Three proposed lower bounds for 6 electrons (5 up, 1 down) in a 2D trap

In the 2D continuum and in oscillator units, 6 electrons (5 up, 1 down) have H = Σ (pᵢ² + rᵢ²)/2 + Σ 6/rᵢⱼ, with 15 pairs. E is the lowest energy.
Test these claims.
(a) The oscillator shells give at least 12, and by convexity the classical potential energy is at least 135/36^(1/3), so E ≥ 12 + 135/36^(1/3).
(b) Use 1/r ≥ 3/(2·3.5) − r²/(2·3.5³). An antisymmetric state of 6 fermions needs 8 quanta, so E ≥ 1 + 13·√(1 − 36/3.5³) + 135/3.5.
(c) Use 1/r ≥ 3/(2·3.5) − r²/(2·3.5³). Each electron's 5 partners reduce its spring constant by 30/3.5³, and the terms rᵢ·rⱼ average to zero, so E ≥ 12·√(1 − 30/3.5³) + 135/3.5.

Final and intermediate bounds are rounded outwards (lower ones down, upper ones up) unless marked otherwise, with their coefficients rounded in the safe direction. The gap comes from the printed bounds.

1. A determinant. Fill the unit oscillator's orbitals, labelled by right and left circular quanta: (0,0) (1,0) (0,1) (2,0) (0,2) for spin up; (0,0) for spin down. The pair distribution follows from the form factors ⟨a|e^(ik·r)|b⟩, quoted without e^(−x/2), where x = k²/2. Each mode contributes the Laguerre polynomial Lₙ(y) on the diagonal, and the squared modulus (m!/n!)y^(n−m)[Lₘ^(n−m)(y)]² between m < n quanta, with y = x/2. The squared form factors between different orbitals are x/2 for (0,0)(1,0), (0,0)(0,1); x²/8 for (0,0)(2,0), (0,0)(0,2); x²/4 for (1,0)(0,1); x − x²/2 + x³/16 for (1,0)(2,0), (0,1)(0,2); x³/16 for (1,0)(0,2), (0,1)(2,0); x⁴/64 for (2,0)(0,2).
The diagonal form factors sum to 6 − 3x + x²/4, whose square is 36 − 36x + 12x² − 3x³/2 + x⁴/16.
Exchange removes the sum of all squared moduli, 5 + 2x² + x⁴/16 (spin up) and 1 (spin down).
Halving the rest, Σ⟨e^(ik·rᵢⱼ)⟩ = (15 − 18x + 5x² − 3x³/4)e^(−x). By Fourier transformation, xʲe^(−x) adds to ⟨rˢ⟩ the Gaussian's value times (−s/2)(1 − s/2)…(j − 1 − s/2).
In Σ⟨1/rᵢⱼ⟩ the powers of x count as 1, 1/2, 3/4, 15/8 times √(π/2), which gives (15 − 9 + 15/4 − 45/32)·√(π/2) ≤ 10.458.
No particle can lose a quantum, so the centre of mass is in its ground state, and the relative motion has the oscillator energy 6 + 5 = 11, half of it kinetic.

2. The upper bound. Stretching only the relative coordinates by t gives ⟨H⟩ ≤ 1 + 11/(2t²) + 11t²/2 + 62.748/t. At t = 1.84, E ≤ 55.35.

3. A bound that holds. 1/r is convex in r², so 1/r ≥ 3/(2d) − r²/(2d³) for any d > 0, which leaves a solvable oscillator. The sum of rᵢⱼ² is the particle number times the sum of squared distances from the centre of mass, so only the relative modes soften, to a frequency Ω. Here Ω² = 1 − 36/d³ and the constant is 135/d. Filling shells, the relative modes give at least 11Ω. At and near the optimized d:
d = 3.46: Ω = √(1 − 36/3.46³) ≥ 0.3617 and E ≥ 1 + 11·0.3617 + 135/3.46 ≥ 43.99
d = 4.3: Ω = √(1 − 36/4.3³) ≥ 0.7397 and E ≥ 1 + 11·0.7397 + 135/4.3 ≥ 40.53

4. The claims.
(a) comes to about 52.89, which the bounds here don't decide. The argument fails. Both numbers use the whole trap.
(b) comes to about 44.78, which the bounds here don't decide. The argument fails. The spatial function is antisymmetric only within the 5 up and the 1 down, which needs six quanta.
(c) comes to about 45.15, which the bounds here don't decide. The argument fails. Σ rᵢ·rⱼ over pairs can be as low as −Σ rᵢ²/2, which replaces 5 by 6 for the relative modes.

Result: 43.99 ≤ E ≤ 55.35. The gap is 26.2% of the trial energy's rise above the free level, 55.35 − 12 = 43.35.